Barta bounds for the even (0,3) level of charges 3 and 2 in a plane at R = 5

An electron in ℝ² has H = −½Δ − 3/r_A − 2/r_B in atomic units, with A and B fixed 5 apart. With ξ = (r_A+r_B)/5 and η = (r_B−r_A)/5, the even (0,3) state is f(ξ)g(η), where f has no node and g has 3 nodes. We enclose its energy E without any integral.

Bounds are rounded outwards (lower ones down, upper ones up). Gaps come from the printed bounds.

For E = −(2/25)p², 2r_Ar_B(H−E) acts on fg as the sum of
X = −(ξ²−1)∂² − ξ∂ + p²(ξ²−1) − 25ξ and Y = −(1−η²)∂² + η∂ + p²(1−η²) − 5η.
X's lowest eigenvalue α and Y's fourth β grow with p and cancel at this level, so α + β ≥ 0 at some p proves E ≥ −(2/25)p². Barta's inequality, applied between the nodes, keeps them within the ranges of Xf/f and Yg/g for trial functions with the right numbers of nodes. These ratios have poles unless Xf and Yg vanish at the nodes.

From below, take p = 5.2, t = (ξ−1)/(ξ+1) in [0,1), and f = (ξ+1)^(1.91) e^(−5.2ξ). Then Xf/f has the term (10.4×2.41 − 25)ξ ≥ 0.064, and the rest is −20.819 − 2.693t, which runs from −20.819 at t = 0 to −23.512 at 1. Adding the ξ term's 0.064, α ≥ −23.45.
Put g = (η+0.94)(η−0.54)(η−0.96)exp(∫v dη) with v = ℓ + (η+0.94)(η−0.54)(η−0.96)(−1.1), where ℓ ≈ 0.461 + 3.191η − 0.336η² has the least degree that makes Yg vanish at −0.94, 0.54 and 0.96. Then Yg/g = 27.04 − 5η − 27.04η² − (1−η²)(4.178 − 0.066η + 14.065η² + 2.502η³ − 9.100η⁴ − 0.616η⁵ + 1.21η⁶) + η(−0.075 + 4.172η + 0.280η² − 1.1η³) − (−2.024 − 4.483η − 27.334η² − 0.448η³ + 6.6η⁴), the last bracket coming from differentiating the factor (η+0.94)(η−0.54)(η−0.96). That is
24.886 − 0.526η − 5.421η² − 1.840η³ + 15.466η⁴ + 3.118η⁵ − 10.310η⁶ − 0.616η⁷ + 1.21η⁸,
whose turning and end values are 25.693 at η = −1, 25.954 at −0.91, 24.670 at −0.40, 24.899 at −0.05, 23.933 at 0.53 and 25.967 at 1. So β ≥ 23.93, α + β ≥ 0.48, and E ≥ −(2/25)(5.2)² ≥ −2.17. Here and below, coefficients are shown rounded, but each step and value uses the exact ones.

From above, take p = 4.54, and f = (ξ+1)^(2.253) e^(−4.54ξ). Then Xf/f has the term (9.08×2.753 − 25)ξ ≤ −0.00276, and the rest is −21.5837 − 3.9495t, which runs from −21.5837 at t = 0 to −25.5332 at 1. Adding the ξ term's −0.00276, α ≤ −21.586.
Put g = (η+0.924)(η−0.48)(η−0.953)exp(∫v dη) with v = ℓ + (η+0.924)(η−0.48)(η−0.953)(−0.685), where ℓ ≈ 0.6691 + 2.3883η − 0.4414η² has the least degree that makes Yg vanish at −0.924, 0.48 and 0.953. Then Yg/g = 20.6116 − 5η − 20.6116η² − (1−η²)(3.1260 + 2.0782η + 6.7664η² − 1.0732η³ − 4.0766η⁴ + 0.1271η⁵ + 0.4692η⁶) + η(0.3796 + 2.9819η − 0.0928η² − 0.685η³) − (−3.9650 − 5.9408η − 19.1775η² + 1.2539η³ + 4.11η⁴)
= 21.4506 − 0.7578η − 2.0926η² + 1.8048η³ + 6.0480η⁴ − 1.2003η⁵ − 4.5458η⁶ + 0.1271η⁷ + 0.4692η⁸,
whose turning and end values are 21.3557 at η = −1, 21.5370 at −0.85, 21.4238 at −0.54, 21.5152 at −0.17, 21.0394 at 0.46, 21.4971 at 0.89 and 21.3032 at 1. So β ≤ 21.537, α + β ≤ −0.049, and E ≤ −(2/25)(4.54)² ≤ −1.648.

At p = 5.2, β's floor 23.93 becomes −98.84 with the node −0.94 at −0.99, 15.95 with the node −0.94 at −0.89, 21.42 with the node 0.54 at 0.49, 24.33 with the node 0.54 at 0.59, 7.12 with the node 0.96 at 0.91 and 23.76 without the coefficient −1.1. A floor can rise here because the certificate's numbers were rounded. Without (ξ+1)^(1.91), Xf/f would fall like −19.8ξ and give no bound.

Tuning p, the nodes and the polynomials in the two exponents, of the listed degrees in t and η, gives these bounds on E. It starts from a fit to the finite-difference results below. The slack is how far the floors lie under α and β at the true p.
degrees | lower | upper | gap/(−E) | slack under α, β | time
0, 3 | −2.09 | −1.61 | 29% | 4, 0.8 | 0.1 s
0, 4 | −2.01 | −1.65 | 21% | 4, 0.09 | 0.2 s
1, 5 | −1.687 | −1.668 | 1.1% | 0.001, 0.09 | 0.2 s
1, 6 | −1.6791 | −1.6742 | 0.29% | 0.001, 0.02 | 0.2 s
2, 7 | −1.6787 | −1.6762 | 0.15% | 0.0002, 0.01 | 0.2 s
3, 9 | −1.67737 | −1.67701 | 0.021% | 1×10⁻⁶, 0.001 | 0.3 s
4, 11 | −1.677261 | −1.677209 | 0.0031% | <10⁻⁶, 0.0002 | 0.3 s

Finite differences, uncertified, give E ≈ −1.67724 and α = −β ≈ −21.66, with g vanishing at η ≈ −0.925, 0.487 and 0.954.